# A lower bound from local energies: one C–C π bond and one C–H σ bond of vinylsilane

Vinylsilane (C₂H₆Si, SMILES C=C[SiH3], with its heavy atoms numbered from the left). Bond lengths in Å: C1–C2 1.32; C1–H5 1.08. We keep 4 electrons in 4 atom-centred combinations of RHF/6-31G orbitals, and freeze the other 28. They are 1 = p(C1), 2 = p(C2), 3 = sp(C1→H5), 4 = s(H5). Only the Coulomb integrals (pp|qq) and the larger exchange integrals (pq|pq) are kept, and the mean field of the others is included in h.

H = Σ h_pq E_pq + ½ Σ (pq|rs) (E_pq E_rs − δ_qr E_ps), where E_pq = a†_p↑ a_q↑ + a†_p↓ a_q↓. It is defined by these rounded integrals, in units of 10 millihartree, with h_pq = h_qp and (pq|rs) = (qp|rs) = (rs|pq). Any others are zero.
h11 = −166, h22 = −126, h33 = −186, h44 = −145, h12 = −15, h34 = −42
(11|11) = 60, (11|22) = 33, (11|33) = 61, (11|44) = 37, (22|22) = 61, (22|33) = 32, (22|44) = 23, (33|33) = 81, (33|44) = 50, (44|44) = 82
(13|13) = 7

Proved bounds are rounded outwards, and the gaps between them come from the printed numbers. Means, estimates and other approximate numbers below are rounded one at a time, so a list of them can miss its exact total in the last digit, and one that shows as zero may just be small. The bounds and gains that are used to compare choices come from unrounded coefficients, so a proof with rounded ones can differ from them. Choices that are combined are tuned again together, so their gains do not simply add.

The aim is to bound the lowest energy E with two up and two down electrons from below, using only a guess at the sizes of the ground state's amplitudes.

## A trial state

For an upper bound use a Gutzwiller state ψ. Start from the determinant with these molecular orbitals, given as unnormalized combinations of orbitals 1 to 4:
two electrons in each of (1, 1, 0, 0) and (0, 0, 10, 9)
Expand it in occupations of the original orbitals, and multiply each term by g_p for every doubly occupied p, with g = (0.65, 0.65, 0.8, 0.85).
Let z1 be the number of electrons in orbital 1 minus one, m1 its up electrons minus its down electrons, and so on. Summing exactly over the determinants of ψ gives, after rounding,
⟨z⟩ ≈ (0.00, 0.00, 0.06, −0.06)
⟨z²⟩ ≈ (0.30, 0.30, 0.41, 0.41)
The off-diagonal elements of h contribute −109.7349 to its energy and the rest of H −370.2253, both rounded up, so E ≤ −479.96.

## One square for each pair of determinants

Choose any positive number u_I for each determinant I. If H connects I and J by the element t, take the vector v = u_J |I⟩ ± u_I |J⟩, with the sign of t. The nonnegative operator |t| v v†/(u_I u_J) has that same element, and has |t| u_J/u_I and |t| u_I/u_J on its diagonal. Subtracting one of these for every such pair leaves a diagonal operator, with the values
e_I = H_II − Σ_J |H_IJ| u_J/u_I, summed over J ≠ I.
So E is at least the lowest of these local energies, which is Barta's inequality. The off-diagonal elements of H are the h_pq, for an electron that moves between p and q, and the exchange integrals (pq|pq), for two opposite spins that change places or a pair that moves. Measure the local energies from −394, the lowest H_II, and write a determinant by what each orbital holds.

Taking every u = 1 gives Gershgorin's bound.

The lowest local energies are those of these determinants, and of any with the same sum:
|↑↓↑↓⟩: 0 − 2·42 − 2·15 = −114
|↑↓↓↑⟩: 7 − 2·42 − 2·15 − 7 = −114
|↑↓20⟩: 23 − 2·42 − 2·15 = −91
So E ≥ −394 − 114 = −508. The mean local energy, weighted by u², is about −42.78.
That mean is the energy of u itself when the signs are ignored, so no choice of u can give a bound above it.

## Improving the guess

Raising u for a determinant raises its own local energy and lowers its neighbours'. So u should grow where the local energy is lowest. Take u to be a product of factors g^f, like a Jastrow factor, where each f is a simple function of the occupations. These are the families to try:
- each orbital's charge: z1, z2, z3, z4
- Gutzwiller factors: z1², z2², z3², z4²
- spins across the strong hops: m1 m2, m3 m4
- charges across the strong hops: z1 z2, z3 z4
- both ends of a strong hop charged: z1² z2², z3² z4²
- other pairs of charges: z1 z3, z1 z4, z2 z3, z2 z4
- other coupled spins: m1 m3
A family is promising if it accounts for much of the variation in the local energy. So each round shows the share of its variance, weighted by u², that a least-squares fit gains from the family. But the bound depends only on the lowest local energies, so a family helps only if it tells those determinants from their neighbours. The last column is the lowest local energy with that family added, when all the g are tuned to make it highest (computed, not proved). We take the best by that column, for up to four rounds. After each choice we tune the g with a preference for values near 1, round them, and then adjust them in steps of 0.01 to raise the bound. That preference, as well as the rounding, can leave the bound below the value in the table.

## Round 1

| family | share of the variance | lowest local energy |
| --- | --- | --- |
| each orbital's charge | 4% | −114.0 |
| Gutzwiller factors | 20% | −98.7 |
| spins across the strong hops | 51% | −98.7 |
| charges across the strong hops | 35% | −100.5 |
| both ends of a strong hop charged | 0% | −98.7 |
| other pairs of charges | 68% | −114.0 |
| other coupled spins | 7% | −114.0 |

Take Gutzwiller factors. Tuning, rounding and adjusting the g gives
u = 0.92^(z1²) · 0.92^(z2²) · 0.94^(z3²) · 0.93^(z4²)

The lowest local energies are those of these determinants, and of any with the same sum, where the ratios are shown rounded:
|↑↓↑↓⟩: 0 − 84·0.8742 − 30·0.8464 ≈ −98.82
|↑↓↓↑⟩: 7 − 84·0.8742 − 30·0.8464 − 7·1.0000 ≈ −98.82
|0220⟩: 40 − 84·1.144 − 30·1.181 − 7·1.000 ≈ −98.53
So E ≥ −394 − 98.83 = −492.83. The mean local energy, weighted by u², is about −45.49.

## Round 2

| family | share of the variance | lowest local energy |
| --- | --- | --- |
| each orbital's charge | 4% | −94.4 |
| spins across the strong hops | 44% | −98.7 |
| charges across the strong hops | 53% | −96.1 |
| both ends of a strong hop charged | 18% | −98.7 |
| other pairs of charges | 55% | −92.7 |
| other coupled spins | 9% | −98.7 |

Take other pairs of charges. Tuning, rounding and adjusting the g gives
u = 0.81^(z1²) · 0.8^(z2²) · 0.94^(z3²) · 0.93^(z4²) · 1.53^(z1 z3) · 1.59^(z1 z4) · 1.59^(z2 z3) · 1.53^(z2 z4)

The lowest local energies are those of these determinants, and of any with the same sum, where the ratios are shown rounded:
|↑↓↑↓⟩: 0 − 84·0.8742 − 30·0.6480 ≈ −92.87
|↑↓↓↑⟩: 7 − 84·0.8742 − 30·0.6480 − 7·1.0000 ≈ −92.87
|0220⟩: 40 − 84·1.0592 − 30·1.4289 − 7·0.1565 ≈ −92.94
So E ≥ −394 − 92.94 = −486.94. The mean local energy, weighted by u², is about −60.65.

## Round 3

| family | share of the variance | lowest local energy |
| --- | --- | --- |
| each orbital's charge | 5% | −88.3 |
| spins across the strong hops | 55% | −92.7 |
| charges across the strong hops | 0% | −92.7 |
| both ends of a strong hop charged | 1% | −92.7 |
| other coupled spins | 13% | −92.7 |

Take each orbital's charge. Tuning, rounding and adjusting the g gives
u = 0.81^(z1²) · 0.8^(z2²) · 0.91^(z3²) · 0.9^(z4²) · 1.53^(z1 z3) · 1.59^(z1 z4) · 1.59^(z2 z3) · 1.53^(z2 z4) · 1.03^(z1) · 1.04^(z2) · 1.03^(z3) · 0.92^(z4)

The lowest local energies are those of these determinants, and of any with the same sum, where the ratios are shown rounded:
|↑↓↑↓⟩: 0 − 42·0.91692 − 42·0.73153 − 15·0.65429 − 15·0.64177 ≈ −88.68
|↑↓↓↑⟩: 7 − 42·0.91692 − 42·0.73153 − 15·0.65429 − 15·0.64177 − 7·1.00000 ≈ −88.68
|2002⟩: 62 − 84·1.26577 − 30·1.44281 − 7·0.15646 ≈ −88.70
So E ≥ −394 − 88.71 = −482.71. The mean local energy, weighted by u², is about −61.13.

## Round 4

| family | share of the variance | lowest local energy |
| --- | --- | --- |
| spins across the strong hops | 54% | −88.3 |
| charges across the strong hops | 0% | −88.3 |
| both ends of a strong hop charged | 1% | −88.3 |
| other coupled spins | 13% | −88.3 |

None of these beats the previous table's best by more than 2 millihartree, so stop.

## Where the slack is

The bound is about 2.75 below the upper bound. In ψ the squares account for 1.69 of that, and local energies above the lowest for 1.06. A perfect u would give about −480.33 (computed, not proved), which is the lowest energy if every off-diagonal element of H is made negative. That is E itself, to these digits, so the fermions' signs cost nothing here.

## Result

So −482.71 ≤ E ≤ −479.96 is proved for this Hamiltonian. The window is 2.75 wide (about 28 millihartree). Diagonalizing in floating point gives E ≈ −480.33, which isn't part of the proof.

# The same method for one C–C π bond and one C–H σ bond of vinylsilane with its C1–H5 bond stretched to 1.25 Å

Vinylsilane (C₂H₆Si, SMILES C=C[SiH3], with its heavy atoms numbered from the left), with its C1–H5 bond stretched from 1.08 to 1.25 Å. Bond lengths in Å: C1–C2 1.32. We keep 4 electrons in 4 atom-centred combinations of RHF/6-31G orbitals, and freeze the other 28. They are 1 = p(C1), 2 = p(C2), 3 = sp(C1→H5), 4 = s(H5). Only the Coulomb integrals (pp|qq) and the larger exchange integrals (pq|pq) are kept, and the mean field of the others is included in h.

H = Σ h_pq E_pq + ½ Σ (pq|rs) (E_pq E_rs − δ_qr E_ps), where E_pq = a†_p↑ a_q↑ + a†_p↓ a_q↓. It is defined by these rounded integrals, in units of 10 millihartree, with h_pq = h_qp and (pq|rs) = (qp|rs) = (rs|pq). Any others are zero.
h11 = −162, h22 = −125, h33 = −181, h44 = −142, h12 = −15, h34 = −33
(11|11) = 60, (11|22) = 33, (11|33) = 59, (11|44) = 35, (22|22) = 61, (22|33) = 31, (22|44) = 22, (33|33) = 77, (33|44) = 45, (44|44) = 78
(13|13) = 6

The aim is to bound the lowest energy E with two up and two down electrons from below, using only a guess at the sizes of the ground state's amplitudes.

## A trial state

For an upper bound use a Gutzwiller state ψ. Start from the determinant with these molecular orbitals, given as unnormalized combinations of orbitals 1 to 4:
two electrons in each of (1, 1, 0, 0) and (0, 0, 10, 9)
Expand it in occupations of the original orbitals, and multiply each term by g_p for every doubly occupied p, with g = (0.6, 0.6, 0.8, 0.8).
Summing exactly over the determinants of ψ gives, after rounding,
⟨z⟩ ≈ (0.00, 0.00, 0.08, −0.08)
⟨z²⟩ ≈ (0.26, 0.26, 0.40, 0.40)
The off-diagonal elements of h contribute −90.66 to its energy and the rest of H −368.64, both rounded up, so E ≤ −459.30.

## One square for each pair of determinants

The off-diagonal elements of H are the h_pq, for an electron that moves between p and q, and the exchange integrals (pq|pq), for two opposite spins that change places or a pair that moves. Measure the local energies from −391, the lowest H_II, and write a determinant by what each orbital holds.

Taking every u = 1 gives Gershgorin's bound.

The lowest local energies are those of these determinants, and of any with the same sum:
|↑↓↑↓⟩: 0 − 2·33 − 2·15 = −96
|↑↓↓↑⟩: 6 − 2·33 − 2·15 − 6 = −96
|↑↓20⟩: 26 − 2·33 − 2·15 = −70
So E ≥ −391 − 96 = −487. The mean local energy, weighted by u², is about −31.17.

## Improving the guess

Take u to be a product of factors g^f, like a Jastrow factor, where each f is a simple function of the occupations. These are the families to try:
- each orbital's charge: z1, z2, z3, z4
- Gutzwiller factors: z1², z2², z3², z4²
- spins across the strong hops: m1 m2, m3 m4
- charges across the strong hops: z1 z2, z3 z4
- both ends of a strong hop charged: z1² z2², z3² z4²
- other pairs of charges: z1 z3, z1 z4, z2 z3, z2 z4
- other coupled spins: m1 m3
The last column is the lowest local energy with that family added, when all the g are tuned to make it highest (computed, not proved).

## Round 1

| family | share of the variance | lowest local energy |
| --- | --- | --- |
| each orbital's charge | 2% | −96.0 |
| Gutzwiller factors | 26% | −80.1 |
| spins across the strong hops | 50% | −80.1 |
| charges across the strong hops | 30% | −82.0 |
| both ends of a strong hop charged | 1% | −80.1 |
| other pairs of charges | 70% | −96.0 |
| other coupled spins | 7% | −96.0 |

Take Gutzwiller factors. Tuning, rounding and adjusting the g gives
u = 0.91^(z1²) · 0.91^(z2²) · 0.92^(z3²) · 0.91^(z4²)

The lowest local energies are those of these determinants, and of any with the same sum, where the ratios are shown rounded:
|↑↓↑↓⟩: 0 − 66·0.8372 − 30·0.8281 ≈ −80.10
|↑↓↓↑⟩: 6 − 66·0.8372 − 30·0.8281 − 6·1.0000 ≈ −80.10
|0220⟩: 41 − 66·1.19446 − 30·1.20758 − 6·1.00000 ≈ −80.06
So E ≥ −391 − 80.1 = −471.1. The mean local energy, weighted by u², is about −34.38.

## Round 2

| family | share of the variance | lowest local energy |
| --- | --- | --- |
| each orbital's charge | 2% | −76.4 |
| spins across the strong hops | 43% | −80.1 |
| charges across the strong hops | 52% | −77.8 |
| both ends of a strong hop charged | 18% | −80.1 |
| other pairs of charges | 54% | −73.8 |
| other coupled spins | 9% | −80.1 |

Take other pairs of charges. Tuning, rounding and adjusting the g gives
u = 0.8^(z1²) · 0.81^(z2²) · 0.91^(z3²) · 0.91^(z4²) · 1.48^(z1 z3) · 1.56^(z1 z4) · 1.56^(z2 z3) · 1.48^(z2 z4)

The lowest local energies are those of these determinants, and of any with the same sum, where the ratios are shown rounded:
|↑↓↑↓⟩: 0 − 66·0.8281 − 30·0.6480 ≈ −74.09
|↑↓↓↑⟩: 6 − 66·0.8281 − 30·0.6480 − 6·1.0000 ≈ −74.09
|2020⟩: 66 − 66·1.3417 − 30·1.7146 ≈ −73.99
So E ≥ −391 − 74.1 = −465.1. The mean local energy, weighted by u², is about −46.79.

## Round 3

| family | share of the variance | lowest local energy |
| --- | --- | --- |
| each orbital's charge | 3% | −70.5 |
| spins across the strong hops | 52% | −73.8 |
| charges across the strong hops | 0% | −73.8 |
| both ends of a strong hop charged | 1% | −73.8 |
| other coupled spins | 12% | −73.8 |

Take each orbital's charge. Tuning, rounding and adjusting the g gives
u = 0.81^(z1²) · 0.81^(z2²) · 0.88^(z3²) · 0.88^(z4²) · 1.48^(z1 z3) · 1.56^(z1 z4) · 1.56^(z2 z3) · 1.48^(z2 z4) · 0.99^(z1) · 1.02^(z2) · 1.05^(z3) · 0.94^(z4)

The lowest local energies are those of these determinants, and of any with the same sum, where the ratios are shown rounded:
|↑↓↑↓⟩: 0 − 33·0.8650 − 33·0.6933 − 15·0.6760 − 15·0.6368 ≈ −71.12
|↑↓↓↑⟩: 6 − 33·0.8650 − 33·0.6933 − 15·0.6760 − 15·0.6368 − 6·1.0000 ≈ −71.12
|2020⟩: 66 − 66·1.2844 − 30·1.7447 ≈ −71.11
So E ≥ −391 − 71.12 = −462.12. The mean local energy, weighted by u², is about −47.14.

## Round 4

| family | share of the variance | lowest local energy |
| --- | --- | --- |
| spins across the strong hops | 51% | −70.5 |
| charges across the strong hops | 0% | −70.5 |
| both ends of a strong hop charged | 1% | −70.5 |
| other coupled spins | 12% | −70.5 |

None of these beats the previous table's best by more than 2 millihartree, so stop.

## Where the slack is

The bound is about 2.82 below the upper bound. In ψ the squares account for 1.70 of that, and local energies above the lowest for 1.12. A perfect u would give about −459.69 (computed, not proved), which is the lowest energy if every off-diagonal element of H is made negative. That is E itself, to these digits, so the fermions' signs cost nothing here.

## Result

So −462.12 ≤ E ≤ −459.30 is proved for this Hamiltonian. The window is 2.82 wide (about 28 millihartree). Diagonalizing in floating point gives E ≈ −459.69, which isn't part of the proof.

# The same method for one C–C π bond and one C–H σ bond of vinylsilane with its C1–H5 bond stretched to 2.60 Å

Vinylsilane (C₂H₆Si, SMILES C=C[SiH3], with its heavy atoms numbered from the left), with its C1–H5 bond stretched from 1.08 to 2.60 Å. Bond lengths in Å: C1–C2 1.32. We keep 4 electrons in 4 atom-centred combinations of RHF/6-31G orbitals, and freeze the other 28. They are 1 = p(C1), 2 = p(C2), 3 = sp(C1→H5), 4 = s(H5). Only the Coulomb integrals (pp|qq) and the larger exchange integrals (pq|pq) are kept, and the mean field of the others is included in h.

H = Σ h_pq E_pq + ½ Σ (pq|rs) (E_pq E_rs − δ_qr E_ps), where E_pq = a†_p↑ a_q↑ + a†_p↓ a_q↓. It is defined by these rounded integrals, in units of 10 millihartree, with h_pq = h_qp and (pq|rs) = (qp|rs) = (rs|pq). Any others are zero.
h11 = −141, h22 = −119, h33 = −145, h44 = −107, h12 = −15, h34 = −8
(11|11) = 61, (11|22) = 33, (11|33) = 53, (11|44) = 21, (22|22) = 61, (22|33) = 31, (22|44) = 16, (33|33) = 60, (33|44) = 25, (44|44) = 58
(13|13) = 4

The aim is to bound the lowest energy E with two up and two down electrons from below, using only a guess at the sizes of the ground state's amplitudes.

## A trial state

For an upper bound use a Gutzwiller state ψ. Start from the determinant with these molecular orbitals, given as unnormalized combinations of orbitals 1 to 4:
two electrons in each of (1, 1, 0, 0) and (0, 0, 4, 5)
Expand it in occupations of the original orbitals, and multiply each term by g_p for every doubly occupied p, with g = (0.6, 0.6, 0.4, 0.4).
Summing exactly over the determinants of ψ gives, after rounding,
⟨z⟩ ≈ (0.00, 0.00, −0.06, 0.06)
⟨z²⟩ ≈ (0.26, 0.26, 0.15, 0.15)
The off-diagonal elements of h contribute −37.625 to its energy and the rest of H −322.996, both rounded up, so E ≤ −360.62.

## One square for each pair of determinants

The off-diagonal elements of H are the h_pq, for an electron that moves between p and q, and the exchange integrals (pq|pq), for two opposite spins that change places or a pair that moves. Measure the local energies from −337, the lowest H_II, and write a determinant by what each orbital holds.

Taking every u = 1 gives Gershgorin's bound.

The lowest local energies are those of these determinants, and of any with the same sum:
|↑↓↑↓⟩: 0 − 2·15 − 2·8 = −46
|↑↓↓↑⟩: 4 − 2·15 − 2·8 − 4 = −46
|02↑↓⟩: 27 − 2·15 − 2·8 = −19
So E ≥ −337 − 46 = −383. The mean local energy, weighted by u², is about 0.39.

## Improving the guess

Take u to be a product of factors g^f, like a Jastrow factor, where each f is a simple function of the occupations. These are the families to try:
- each orbital's charge: z1, z2, z3, z4
- Gutzwiller factors: z1², z2², z3², z4²
- spins across the strong hops: m1 m2, m3 m4
- charges across the strong hops: z1 z2, z3 z4
- both ends of a strong hop charged: z1² z2², z3² z4²
- other pairs of charges: z1 z3, z1 z4, z2 z3, z2 z4
- other coupled spins: m1 m3
The last column is the lowest local energy with that family added, when all the g are tuned to make it highest (computed, not proved).

## Round 1

| family | share of the variance | lowest local energy |
| --- | --- | --- |
| each orbital's charge | 6% | −46.0 |
| Gutzwiller factors | 57% | −30.2 |
| spins across the strong hops | 34% | −30.2 |
| charges across the strong hops | 7% | −33.3 |
| both ends of a strong hop charged | 12% | −30.2 |
| other pairs of charges | 60% | −46.0 |
| other coupled spins | 3% | −46.0 |

Take Gutzwiller factors. Tuning, rounding and adjusting the g gives
u = 0.81^(z1²) · 0.81^(z2²) · 0.81^(z3²) · 0.81^(z4²)

The lowest local energies are those of these determinants, and of any with the same sum, where the ratios are shown rounded:
|↑↓↑↓⟩: 0 − 46·0.6561 ≈ −30.18
|↑↓↓↑⟩: 4 − 46·0.6561 − 4·1.0000 ≈ −30.18
|2002⟩: 44 − 46·1.5242 − 4·1.0000 ≈ −30.11
So E ≥ −337 − 30.19 = −367.19. The mean local energy, weighted by u², is about −6.38.

## Round 2

| family | share of the variance | lowest local energy |
| --- | --- | --- |
| each orbital's charge | 6% | −28.9 |
| spins across the strong hops | 25% | −30.2 |
| charges across the strong hops | 30% | −29.1 |
| both ends of a strong hop charged | 14% | −30.2 |
| other pairs of charges | 35% | −26.7 |
| other coupled spins | 4% | −30.2 |

Take other pairs of charges. Tuning, rounding and adjusting the g gives
u = 0.81^(z1²) · 0.8^(z2²) · 0.68^(z3²) · 0.68^(z4²) · 1.27^(z1 z3) · 1.37^(z1 z4) · 1.37^(z2 z3) · 1.27^(z2 z4)

The lowest local energies are those of these determinants, and of any with the same sum, where the ratios are shown rounded:
|↑↓↑↓⟩: 0 − 30·0.6480 − 16·0.4624 ≈ −26.84
|↑↓↓↑⟩: 4 − 30·0.6480 − 16·0.4624 − 4·1.0000 ≈ −26.84
|02↑↓⟩: 27 − 30·1.5432 − 8·0.5381 − 8·0.3974 ≈ −26.78
So E ≥ −337 − 26.84 = −363.84. The mean local energy, weighted by u², is about −12.74.

## Round 3

| family | share of the variance | lowest local energy |
| --- | --- | --- |
| each orbital's charge | 6% | −25.5 |
| spins across the strong hops | 30% | −26.7 |
| charges across the strong hops | 0% | −26.7 |
| both ends of a strong hop charged | 1% | −26.7 |
| other coupled spins | 7% | −26.7 |

Take each orbital's charge. Tuning, rounding and adjusting the g gives
u = 0.79^(z1²) · 0.79^(z2²) · 0.65^(z3²) · 0.65^(z4²) · 1.16^(z1 z3) · 1.27^(z1 z4) · 1.27^(z2 z3) · 1.16^(z2 z4) · 1.13^(z1) · 1.19^(z2) · 0.79^(z3) · 0.94^(z4)

The lowest local energies are those of these determinants, and of any with the same sum, where the ratios are shown rounded:
|↑↓↑↓⟩: 0 − 15·0.657 − 15·0.593 − 8·0.503 − 8·0.355 ≈ −25.61
|↑↓↓↑⟩: 4 − 15·0.657 − 15·0.593 − 8·0.503 − 4·1.000 − 8·0.355 ≈ −25.61
|2002⟩: 44 − 30·1.40774 − 16·1.65951 − 4·0.18788 ≈ −25.54
So E ≥ −337 − 25.62 = −362.62. The mean local energy, weighted by u², is about −10.91.

## Round 4

| family | share of the variance | lowest local energy |
| --- | --- | --- |
| spins across the strong hops | 23% | −25.5 |
| charges across the strong hops | 0% | −25.5 |
| both ends of a strong hop charged | 1% | −25.5 |
| other coupled spins | 5% | −25.5 |

None of these beats the previous table's best by more than 2 millihartree, so stop.

## Where the slack is

The bound is about 2.00 below the upper bound. In ψ the squares account for 1.46 of that, and local energies above the lowest for 0.54. A perfect u would give about −361.06 (computed, not proved), which is the lowest energy if every off-diagonal element of H is made negative. That is E itself, to these digits, so the fermions' signs cost nothing here.

## Result

So −362.62 ≤ E ≤ −360.62 is proved for this Hamiltonian. The window is 2.00 wide (about 20 millihartree). Diagonalizing in floating point gives E ≈ −361.06, which isn't part of the proof.